A quantum dot of 22 unit cubes in three layers

Layer 1:
· · · · · ·
· · · · · ·
A B · C D ·
· · · · · ·

Layer 2:
· · · · · ·
· E F G H I
J K L M N ·
· · · · O ·

Layer 3:
· · · P · ·
· Q R S · ·
· T U V · ·
· · · · · ·

Layers are stacked along z, with x to the right and y up the page. Bound the lowest eigenvalue λ of the continuum −∇² in the union of A to V, with ψ = 0 on its surface. How much does λ rise when one cube is removed?

Bounds, including those on each rise, are rounded outwards (lower ones down, upper ones up). Gaps and rises come from the printed bounds.

Enlarging the dot lowers λ, so the enclosing 6×4×3 box gives λ ≥ π²(1/36 + 1/16 + 1/9) ≥ 1.987. The ball of the same volume 22, with a radius just under 1.7383, lies lower too (Faber–Krahn), so λ ≥ π²/1.7383² ≥ 3.266. Along a wall-to-wall chord of length ℓ, the kinetic energy is at least π²/ℓ² per unit probability. Summed over the axis-parallel chords through a point, 1/ℓ² is 1/9 + 1/9 + 1/9 = 1/3 in V; 1/25 + 1/9 + 1/4 = 361/900 in K, M and N; 1/9 + 1/9 + 1/4 = 17/36 in S and T; 1/25 + 1/4 + 1/4 = 27/50 in E, F, G and L; 1/9 + 1/4 + 1/4 = 11/18 in Q, R and U; 1/25 + 1/9 + 1 = 259/225 in H; and no less in A, B, C, D, I, J, O and P. So λ ≥ π²/3 ≥ 3.289.

A plane section, which costs at least its own lowest level (certified separately), can replace two of the chords. Each cube then pays for its section and for the chord normal to it.

normal | sections and their lower bounds | a cheapest cube | λ ≥
x | CGMPSV 4.48; BEKQT 4.69; FLRU 4.93; DHNO 8.10; AJ 12.33; I 19.73 | G: 4.48 + π²/25 | 4.87
y | ABCDJKLMNTUV 2.96; EFGHIQRS 3.49; O, P 19.73 | N: 2.96 + π²/9 | 4.05
z | EFGHIJKLMNO 2.98; PQRSTUV 3.47; AB, CD 12.33 | K: 2.98 + π²/9 | 4.07

The inscribed 3×2×2 box EFGKLMQRSTUV gives λ ≤ 11π²/18 ≤ 6.032. A better trial state mixes the normalized ground states of four boxes, each extended by zero: u₁ on EFGKLMQRSTUV (3×2×2, level 6.032), u₂ on EFGHKLMN (4×2×1, level 12.96), u₃ on ABJK (2×1×2, level 14.81) and u₄ on CDMN (2×1×2, level 14.81). Where they overlap, (∫uᵢuⱼ, ∫∇uᵢ·∇uⱼ) is (0.534, 2.97) for u₁u₂; (0.0356, −0.124) for u₁u₃ and u₁u₄; (0.0447, 0.0486) for u₂u₃; (0.216, 1.21) for u₂u₄. These are rounded to the safe side, and ψ = 25u₁ + u₂ + u₃ + u₄ has ∫ψ² ≥ 658.7814 and ∫|∇ψ|² ≤ 3951.1972, so λ ≤ 5.998.

Hersch's method gives each shared face its own number p, and adds p∫ψ² over that face to the energy on one side and −p∫ψ² on the other, which changes nothing in total. Each cube then separates into intervals with these Robin coefficients at their ends (∞ at walls), and λ is at least the lowest cube's level. The table gives each interval's two coefficients and its ground state, with rounded constants and coordinates measured within the cube, and adds up the exact levels, each rounded down.

cube | x ends: ground state | y | z | level ≥
A | (∞, −1.76): sinh(1.63x) | (∞, ∞): sin(πy) | (∞, −1.47): sinh(1.24z) | −2.66 + 9.86 − 1.55 = 5.65
B | (1.76, ∞): sin(2.24(1−x)) | (∞, ∞): sin(πy) | (∞, −3.05): sinh(3.04z) | 5.00 + 9.86 − 9.22 = 5.64
C | (∞, 1.03): sin(2.04x) | (∞, ∞): sin(πy) | (∞, −2.91): sinh(2.89z) | 4.15 + 9.86 − 8.37 = 5.64
D | (−1.03, ∞): sinh(0.301(1−x)) | (∞, ∞): sin(πy) | (∞, −2.1): sinh(2.03z) | −0.10 + 9.86 − 4.12 = 5.64
E | (∞, −0.52): sin(1.14x) | (−0.4, ∞): sin(1.26(1−y)) | (∞, 0.15): sin(1.66z) | 1.30 + 1.59 + 2.75 = 5.64
F | (0.52, 0.28): cos(0.859x − 0.54) | (−0.03, ∞): sin(1.55(1−y)) | (∞, 0.02): sin(1.58z) | 0.73 + 2.40 + 2.50 = 5.63
G | (−0.28, 2.3): sin(0.896(1−x) + 0.37) | (−0.24, ∞): sin(1.40(1−y)) | (∞, 0.22): sin(1.70z) | 0.80 + 1.96 + 2.88 = 5.64
H | (−2.3, 3.75): sinh(2.29(1−x) + 0.71) | (−0.63, ∞): sin(1.02(1−y)) | (∞, ∞): sin(πz) | −5.24 + 1.03 + 9.86 = 5.65
I | (−3.75, ∞): sinh(3.75(1−x)) | (∞, ∞): sin(πy) | (∞, ∞): sin(πz) | −14.04 + 9.86 + 9.86 = 5.68
J | (∞, −3): sinh(2.98x) | (∞, ∞): sin(πy) | (1.47, ∞): sin(2.17(1−z)) | −8.91 + 9.86 + 4.69 = 5.64
K | (3, −0.4): sin(0.856x + 0.28) | (∞, 0.4): sin(1.79y) | (3.05, 0.19): sin(1.31z + 0.41) | 0.73 + 3.20 + 1.71 = 5.64
L | (0.4, 0.16): cos(0.723x − 0.51) | (∞, 0.03): sin(1.59y) | (∞, 0.07): sin(1.61z) | 0.52 + 2.52 + 2.60 = 5.64
M | (−0.16, 1.62): sin(0.890(1−x) + 0.50) | (∞, 0.24): sin(1.71y) | (2.91, 0.38): sin(1.39z + 0.45) | 0.79 + 2.92 + 1.93 = 5.64
N | (−1.62, ∞): sinh(1.45(1−x)) | (3.75, 0.63): sin(1.56y + 0.39) | (2.1, ∞): sin(2.31(1−z)) | −2.11 + 2.43 + 5.33 = 5.65
O | (∞, ∞): sin(πx) | (∞, −3.75): sinh(3.75y) | (∞, ∞): sin(πz) | 9.86 − 14.04 + 9.86 = 5.68
P | (∞, ∞): sin(πx) | (−3.75, ∞): sinh(3.75(1−y)) | (∞, ∞): sin(πz) | 9.86 − 14.04 + 9.86 = 5.68
Q | (∞, −0.6): sin(1.05x) | (−0.03, ∞): sin(1.55(1−y)) | (−0.15, ∞): sin(1.47(1−z)) | 1.10 + 2.40 + 2.15 = 5.65
R | (0.6, 0.19): cos(0.841x − 0.62) | (0.03, ∞): sin(1.59(1−y)) | (−0.02, ∞): sin(1.56(1−z)) | 0.70 + 2.52 + 2.42 = 5.64
S | (−0.19, ∞): sin(1.44(1−x)) | (0.02, 3.75): sin(1.26(1−y) + 0.32) | (−0.22, ∞): sin(1.42(1−z)) | 2.07 + 1.59 + 2.00 = 5.66
T | (∞, −0.62): sin(1.03x) | (∞, 0.03): sin(1.59y) | (−0.19, ∞): sin(1.44(1−z)) | 1.05 + 2.52 + 2.07 = 5.64
U | (0.62, 0.4): cos(0.964x − 0.57) | (∞, −0.03): sin(1.55y) | (−0.07, ∞): sin(1.52(1−z)) | 0.93 + 2.40 + 2.32 = 5.65
V | (−0.4, ∞): sin(1.26(1−x)) | (∞, −0.02): sin(1.56y) | (−0.38, ∞): sin(1.28(1−z)) | 1.59 + 2.42 + 1.64 = 5.65

Hence λ ≥ 5.63, set by F, which beats the planes' 4.87. Subdividing tightens this. Each row below uses the optimal p on its grid for the lower bound, and Rayleigh–Ritz with piecewise triquadratic functions for the upper one. Graded parts grow as 1:3:5 from both ends.

parts per side | numbers p | functions | lower | upper | gap/upper | time
1 | 33 | 71 | 5.65 | 5.93 | 4.7% | 20 ms
2 equal | 396 | 935 | 5.74 | 5.87 | 2.2% | 80 ms
4 equal | 3696 | 9263 | 5.798 | 5.854 | 0.96% | 1.2 s
4 graded | 3696 | 9263 | 5.813 | 5.851 | 0.65% | 1.2 s
6 graded | 13068 | 33431 | 5.829 | 5.848 | 0.32% | 10 s

Removing a cube can only raise λ. The same method encloses the new level, here for seven of the cubes, favouring the well-occupied ones, beside the (uncertified) probability that each held before. Rises are measured from [5.829, 5.848].

removed | probability | lower | upper | rise
E | 4.5% | 6.529 | 6.625 | 11% to 14%
F | 14% | 8.76 | 9.08 | 49% to 56%
G | 6.4% | 6.745 | 6.819 | 15% to 17%
K, which cuts off ABJ | 5.3% | 6.533 | 6.627 | 11% to 14%
L | 15% | 8.82 | 9.14 | 50% to 57%
R | 14% | 8.47 | 8.75 | 44% to 51%
U | 14% | 8.49 | 8.80 | 45% to 51%